Ising model on the square lattice, with J₁, J₂, Y and h

The infinite square lattice consists of the integer points (x, y), with metric R² = x² + y². Each site has a spin σ = ±1, and H = Σ J σᵢσⱼ + Σ Y σᵢσⱼσₖσₗ − Σ h σᵢ, counting each pair once, with couplings labelled by symmetry class. Y acts on every image of the square (0,0), (1,0), (0,1), (1,1) (1 per site).

class | R² | example | pairs per site
1 | 1 | (0,0) to (1,0) | 2
2 | 2 | (0,0) to (1,1) | 2

Bound the ground-state energy per site, E₀, for (J₁, J₂, Y, h) = (2, 2, 1, 7), (3, 2, 1, 1), (−3, 1, −1, 1) and (3, −2, 1, 1).

With spatial averages M = ⟨σ⟩, C = ⟨σᵢσⱼ⟩ and U = ⟨σᵢσⱼσₖσₗ⟩, the energy per site is E = 2J₁C₁ + 2J₂C₂ + YU − hM. An inequality that holds in every state of a small cluster can be averaged over all the cluster's symmetry images. That makes it a linear constraint on these moments in any configuration, periodic or not. Below, a, b, c, … are the values on a cluster's sites, in order, and brackets give the classes of their pairs. Each step adds a constraint that the last optimum violates, and minimizes E again. The steps were picked from a wider search, with the final certificate known.

For (2, 2, 1, 7), E = −7M + 4C₁ + 4C₂ + U. Term by term, E ≥ −16 at the moments (M, C₁, C₂, U) = (1, −1, −1, −1).
On the pair a (0,0), b (1,1) [in class 2], L₁ = ⟨(1−a)(1−b)⟩ = 1 − 2M + C₂ ≥ 0. It was −2 at the last optimum; now linear programming gives E ≥ −9 at (0, −1, −1, −1).
On the right triangle a (0,0), b (1,0), c (0,1) [ab, ac in class 1; bc in 2], ⟨(a+b+c)²⟩ = 3 + 4C₁ + 2C₂ ≥ 1, as the sum is odd, so L₂ = 1 + 2C₁ + C₂ ≥ 0. It was −2; now E ≥ −8 at (1, −1, 1, −1).
On (0,0), (1,0) [in class 1], L₃ = ⟨(1−a)(1−b)⟩ = 1 − 2M + C₁ ≥ 0. It was −2; now E ≥ −6 at (1/3, −1/3, −1/3, −1).
On the square a (0,0), b (1,0), c (0,1), d (1,1) [ab, ac, bd, cd in 1; ad, bc in 2], ⟨(a+b+c+d−1)²⟩ = 5 − 8M + 8C₁ + 4C₂ ≥ 1, so L₄ = 1 − 2M + 2C₁ + C₂ ≥ 0. It was −2/3; now E ≥ −5 at (0, 0, −1, −1).
On the square a (0,0), b (1,0), c (0,1), d (1,1) [ab, ac, bd, cd in 1; ad, bc in 2; abcd in U], ⟨(1−a)(1+b)(1+c)(1−d) + (1+a)(1−b)(1−c)(1+d)⟩ = 2 − 8C₁ + 4C₂ + 2U, so L₅ = 1 − 4C₁ + 2C₂ + U ≥ 0. It was −2; now E ≥ −9/2 at (1/2, 0, 0, −1).
The certificate is E + 9/2 = (2/3)L₃ + (17/6)L₄ + (7/12)L₅ + (5/12)(1 + U), in which no term is negative. From above, a search of periodic cells suggests σ = −1 only at (0,0), with periods (2,0), (0,2) (4-site 2×2 cell). Per cell 4 of 8 and 4 of 8 pairs are antiparallel, which matches the optimum, so E₀ = −9/2.
Relative to the ordering energy (a uniformly random configuration’s energy minus this one’s), 9/2, the gap went 256%, 100%, 78%, 33%, 11%, 0, and dropping one constraint reopens it to 33% (L₄) or 11% (L₅). Dropping just L₃ costs nothing. For general couplings the multipliers are (2h − 2J₁ − 4J₂)/3 on L₃, (4J₁ + 8J₂ − h)/6 on L₄, (4J₂ + h − 4J₁)/12 on L₅ and (4J₁ − 4J₂ + 12Y − h)/12 on (1 + U). Varying h alone, the proof holds for 6 ≤ h ≤ 12.

For (3, 2, 1, 1), E = −M + 6C₁ + 4C₂ + U. With L₁ to L₅, E ≥ −9/2 at (0, −1/4, −1/2, −1).
On the sites of L₅, ⟨(1−a)(1−b)(1−c)(1−d) + (1+a)(1+b)(1+c)(1+d)⟩ = 2 + 8C₁ + 4C₂ + 2U, so L₆ = 1 + 4C₁ + 2C₂ + U ≥ 0. It was −2; now E ≥ −3 at (0, 0, −1, 1).
The certificate is E + 3 = (1/2)L₁ + (3/2)L₆ + (1/2)(1 + C₂) + (1/2)(1 − U). Take σ = −1 only where y ≡ 0 mod 2 (2-site cell). Per cell 2 of 4 and 4 of 4 pairs are antiparallel, which matches the optimum, so E₀ = −3.
Relative to the ordering energy, 3, the gap went 50%, 0, and dropping one constraint reopens it to 50% (L₆). Dropping just L₁ costs nothing. The simpler choice of σ = +1 everywhere has moments (1, 1, 1, 1), so the certificate's nonzero terms are L₆ = 8 and 1 + C₂ = 2, and it lies (3/2)·8 + (1/2)·2 = 13 above the lower bound.

For (−3, 1, −1, 1), E = −M − 6C₁ + 2C₂ − U. With L₁ to L₆, E ≥ −6 at (1, 1, 1, 1).
The certificate is E + 6 = (1/2)L₁ + (3/4)L₅ + 3(1 − C₁) + (7/4)(1 − U). Take σ = +1 everywhere. Per cell 0 of 2 and 0 of 2 pairs are antiparallel, which matches the optimum, so E₀ = −6.
Relative to the ordering energy, 6, dropping one constraint reopens the gap to 50% (L₅). Dropping just L₁ costs nothing. As C₂ = 1 + (1/2)L₅ − 2(1 − C₁) + (1/2)(1 − U), and C₂ ≤ 1 always, any configuration within ε of E₀ has 1 − (2/3)ε ≤ C₂ ≤ 1.

For (3, −2, 1, 1), E = −M + 6C₁ − 4C₂ + U. With L₁ to L₆, E ≥ −9 at (0, −1, 1, 1).
The certificate is E + 9 = (1/2)L₃ + L₆ + (3/2)(1 + C₁) + 6(1 − C₂). Take σ = −1 only where x + y ≡ 0 mod 2 (2-site √2×√2 cell). Per cell 4 of 4 and 0 of 4 pairs are antiparallel, which matches the optimum, so E₀ = −9.
Relative to the ordering energy, 9, dropping one constraint reopens the gap to 22% (L₆). Dropping just L₃ costs nothing. For general couplings the multipliers are h/2 on L₃, Y on L₆, (4J₁ − 8Y − h)/2 on (1 + C₁) and 2Y − 2J₂ on (1 − C₂). Varying h alone, the proof holds for 0 ≤ h ≤ 4.

The searches whose results were kept took 0.3 s.